Forces and potentials from energy bounds for ¹A′ and ³A′ in He₂H³⁺ (isosceles triangle with apex angle 90°, R = 2.5 bohr)

Two electrons move in the continuum around fixed nuclei: He(1) and H are each a distance R from He(2), at an angle of 90°, where R = 2.5. In atomic units Ĥ = h₁ + h₂ + 1/r₁₂, with h = −∇²/2 − 2/r_He(1) − 2/r_He(2) − 1/r_H. Energies omit the nuclear repulsion, 2/2.5 + 4/2.5 + 2/3.536 ≈ 2.966. The point group is Cs, with He(1) at (1.58, 0, 0), He(2) at (−0.79, −0.79, 0) and H at (−1.58, 1.58, 0). In each of the sectors ¹A′ (totally symmetric) and ³A′, the levels are E₀ ≤ E₁ ≤ …, with each multiplet counted once. What does an enclosure of E₀ prove about the exact state?

Bounds are rounded outwards (lower ones and ρ down, upper ones up), and the factor 2λ + 2c − s is rounded up. Relative widths come from the printed numbers.

Certified lower bounds on the levels of h include −3.2626 (1a′), −3.0392 (2a′) and −1.9083 (3a′). Their sums bound the levels of Ĥ, as the repulsion is positive. Bazley's projection, 1/r₁₂ ≥ (Q r₁₂ Q)⁻¹ with Q spanned by the pairs of 28 orbitals, restores part of it:

sector | some low configurations without repulsion | Bazley's E₀ ≥ | Bazley's E₁ ≥
¹A′ | (1a′)² −6.5252, 1a′ 2a′ −6.3018, (2a′)² −6.0784 | −5.9411 | −5.3599
³A′ | 1a′ 2a′ −6.3018, 1a′ 3a′ −5.1709, 2a′ 3a′ −4.9475 | −5.8895 | −4.7665

A normalized ψ of K correlated Gaussians has λ = ⟨Ĥ⟩ and r = (Ĥ − λ)ψ. Even with half its kinetic energy, h is certified to stay above −6. So with T the electrons' kinetic energy and any s > 0, Ĥ + c ≥ (T + s)/2 for c = 12 + s/2. Given ρ ≤ E₁ and μ ≥ ⟨r|(Ĥ + c)⁻¹|r⟩, the weighted Temple inequality bounds λ − E₀ by ε = μ(ρ + c)/(ρ − λ). Where Bazley's bound on E₀ is closer, ε is the distance to that. The part χ of ψ orthogonal to the exact state lies above ρ and has ⟨χ|Ĥ − E₀|χ⟩ ≤ ε, so ‖χ‖² ≤ b = ε/(ρ − λ) and ⟨χ|T|χ⟩ ≤ τ = 2ε + (2λ + 2c − s)b. By hydrogen's inequality ⟨χ|1/r|χ⟩ ≤ ‖χ‖‖∇χ‖, its 1/r₁₂ is at most √(bτ), and its Σ1/r over both electrons twice that. For an operator A ≥ 0, √⟨A⟩ obeys the triangle inequality, so the exact mean lies between the two values (√⟨ψ|A|ψ⟩ ± √⟨χ|A|χ⟩)², once the larger is divided by 1 − b. Each step is rounded outwards, with μ covering the rounding of λ, and each ± has one more unit in its last digit for the rounding of the root before it.

¹A′ has ρ = −5.36, s = 2 and c = 13. Some smaller bases give:

K | λ | μ | ε | b | τ | √(T in ψ) ± √τ | exact T
32 | −5.9301 | 0.00281 | 0.0110 | 0.0193 | 0.257 | 1.936 ± 0.508 | [2.0, 6.1]
64 | −5.93127 | 0.000375 | 0.00502 | 0.00879 | 0.117 | 1.935 ± 0.344 | [2.5, 5.3]
128 | −5.931403 | 5.03×10⁻⁵ | 0.000673 | 0.00118 | 0.0157 | 1.935 ± 0.127 | [3.26, 4.26]

At K = 256 (51 s), λ = −5.9314198 and μ = 4.80×10⁻⁶. Rounding up, ε = 0.0000642, b = 0.0000642/0.5714198 = 0.000113, τ = 2·0.0000642 + 12.14·0.000113 = 0.00151 and √(bτ) = 0.000414.

A | mean in ψ | its root ± √(bound in χ) | exact mean | relative width
T | 3.74473 | 1.9351 ± 0.0390 | [3.59, 3.90] | 8.3%
1/r₁₂ | 0.45308 | 0.6731 ± 0.0205 | [0.425, 0.482] | 13%
Σ1/r_He(1) | 2.32586 | 1.5251 ± 0.0289 | [2.23, 2.42] | 8.2%
Σ1/r_He(2) | 2.38726 | 1.5451 ± 0.0289 | [2.29, 2.48] | 8.0%
Σ1/r_H | 0.70299 | 0.8384 ± 0.0289 | [0.655, 0.753] | 14%

³A′ has ρ = −4.767, s = 2 and c = 13. Some smaller bases give:

K | λ | μ | ε | b | τ | √(T in ψ) ± √τ | exact T
32 | −5.88345 | 0.00109 | 0.00605 | 0.00542 | 0.0785 | 2.012 ± 0.282 | [2.9, 5.3]
64 | −5.88385 | 0.000139 | 0.00103 | 0.000923 | 0.0134 | 2.012 ± 0.117 | [3.59, 4.54]
128 | −5.883908 | 1.48×10⁻⁵ | 0.000110 | 9.85×10⁻⁵ | 0.00143 | 2.0124 ± 0.0380 | [3.89, 4.21]

At K = 256 (52 s), λ = −5.8839134 and μ = 2.15×10⁻⁶. Rounding up, ε = 0.0000159, b = 0.0000159/1.1169134 = 1.43×10⁻⁵, τ = 2·0.0000159 + 12.24·1.43×10⁻⁵ = 0.000207 and √(bτ) = 5.45×10⁻⁵.

A | mean in ψ | its root ± √(bound in χ) | exact mean | relative width
T | 4.04961 | 2.0124 ± 0.0145 | [3.99, 4.11] | 3.0%
1/r₁₂ | 0.407171 | 0.63810 ± 0.00740 | [0.397, 0.417] | 4.9%
Σ1/r_He(1) | 2.41199 | 1.5531 ± 0.0106 | [2.379, 2.446] | 2.8%
Σ1/r_He(2) | 2.41013 | 1.5525 ± 0.0106 | [2.377, 2.444] | 2.8%
Σ1/r_H | 0.69645 | 0.8345 ± 0.0106 | [0.678, 0.715] | 5.3%

The total energy E is E₀ ∈ [λ − ε, λ] plus the centres' own [2.9656, 2.9657]. The virial theorem gives the force on a uniform stretch, −R dE/dR = E + ⟨T⟩:

state | E | E + ⟨T⟩ | dE/dR | the frame tends to
¹A′ | [−2.9659, −2.9657] | [0.6241, 0.9343] | [−0.38, −0.24] | expand
³A′ | [−2.9184, −2.9182] | [1.0716, 1.1918] | [−0.477, −0.428] | expand

The exact means are ordered (with overlapping ones in braces) as follows.
T: ¹A′ < ³A′
1/r₁₂: ³A′ < ¹A′
Σ1/r_He(1): {¹A′, ³A′}
Σ1/r_He(2): {¹A′, ³A′}
Σ1/r_H: {¹A′, ³A′}